Stark shift of cyclohepta-1,3,5-triene at 40 kV/cm

Treat cyclohepta-1,3,5-triene (SMILES C1=CC=CCC=C1), in one puckered conformation, as a rigid rotor with principal axes a, b and c, ignoring nuclear spin and any torsion or inversion (whose tunnelling can average away a component of a real dipole). Its calculated dipole (B3LYP/def2-SVPD) is 0.31 D along the a axis and 0.1 D along the c axis. With no angular momentum about the field, a state is a function of the field's direction n = (x, y, z) in the frame (a, b, c). In GHz, with its rounded rotational constants, a coupling of 0.5034 per D·kV/cm and L = −i n×∇ on the unit sphere,

H = 3.661 L_x² + 3.653 L_y² + 1.998 L_z² − 6.24x − 2.01z.

Bound its lowest eigenvalue E, and how well 40 kV/cm orients the dipole. All claims are about this model, not about experiment.

Bounds, including derived ones and any figure marked "at least", are rounded outwards (lower ones down, upper ones up), and the field term's minimum is rounded down. Gaps and percentages come from the printed bounds.

The field term alone gives E ≥ −6.55574. To use the kinetic energy, take Barta's bound E ≥ min Hψ/ψ with ψ = exp(k·n). The linear part of this local energy is (5.651k_x − 6.24)x + (7.314k_z − 2.01)z, when k_y = 0, and the rest is −3.661(n×k)_x² − 3.653(n×k)_y² − 1.998(n×k)_z². Cancelling the linear part, with k ≈ (1.1, 0, 0.275), proves E ≥ −4.74. The better choice k = (0.71, 0, 0.192) has

Hψ/ψ ≈ −2.2278x − 0.6057z − 0.1347x² + 0.996xz − 1.1422y² − 1.8415z².

Add 1.979(x² + y² + z² − 1), which is zero, and complete the squares:

1.844(x + 0.27z − 0.604)² + 0.8368y² + 0.003067(z − 0.6848)² − 2.6532.

Done in exact fractions, this gives E ≥ −2.654.

From above, k = (0.9, 0, 0.23) has |⟨n⟩| = coth 2|k| − 1/(2|k|) = 0.511634, with |k| = 0.928924, and energy (0.511634/0.928924)(2.8255·0.9² + 3.657·0.23² − 6.24·0.9 − 2.01·0.23). Hence E ≤ −1.980.

For a convergent ladder, keep the spherical harmonics up to J, and within the rest replace the field term by its minimum, about −6.55574. That lowers H and leaves only shell J + 1 coupled; higher shells lie above 1.998(J + 2)(J + 3) − 6.55574. At J = 0 the coupled levels solve E = −6.24²/[3(−0.905 − E)] − 2.01²/[3(0.758 − E)], the rest of shell 1 lies at −0.897, and the bound is the least of all these.

J | lower | Ritz (upper) | gap/|E| | time
0 | −4.3 | 0 | 215% | 7 ms
1 | −2.07 | −1.87 | 10% | 4 ms
2 | −1.9999 | −1.9970 | 0.15% | 5 ms
3 | −1.999294 | −1.999278 | 0.00080% | 6 ms
4 | −1.9992918 | −1.9992917 | 5.0×10⁻⁶% | 8 ms

So the exponentials miss E by 33% from below and 0.96% from above, and the ladder passes them at J = 1 and J = 2. Second-order perturbation theory, −(6.24²/5.651 + 2.01²/7.314)/3 = −2.481, is too low by at least 0.48. Harmonic libration about the field, with quanta 5.315 and 6.921, gives half their sum less 6.55574, or −0.438, too high by at least 1.5. Taken alone, the dipole along a gives [−1.8683, −1.8682] and the dipole along c gives [−0.18086, −0.18085]; their sum is too low by at least 0.049.

E is concave in the field, and its slope against the relative field is −√(6.24² + 2.01²)⟨cos⟩, for the angle between dipole and field. At 39.6 and 40.4 kV/cm it is at least −1.96566 and −2.0331, against at most −1.99929 midway. So (−1.96566 + 1.99929)/0.01 ≤ √(6.24² + 2.01²)⟨cos⟩ ≤ (−1.99929 + 2.0331)/0.01, and for cyclohepta-1,3,5-triene ⟨cos⟩ lies in [0.5129, 0.5158]. The last Ritz state has ⟨n⟩ = (0.499, 0, 0.129), uncertified, for a dipole along (0.952, 0, 0.307). The next eigenvalue of this H, 5.651 above E without a field, lies in [4.833117, 4.833119] by the last row's matrices, which is 6.83240 to 6.83242 above it.

Gaps and ratios use the printed bounds unless stated. Intermediate decimals and uncertified values are each rounded from full precision. The comparisons with E use the table's best bounds, which are tighter than the worked exponentials'.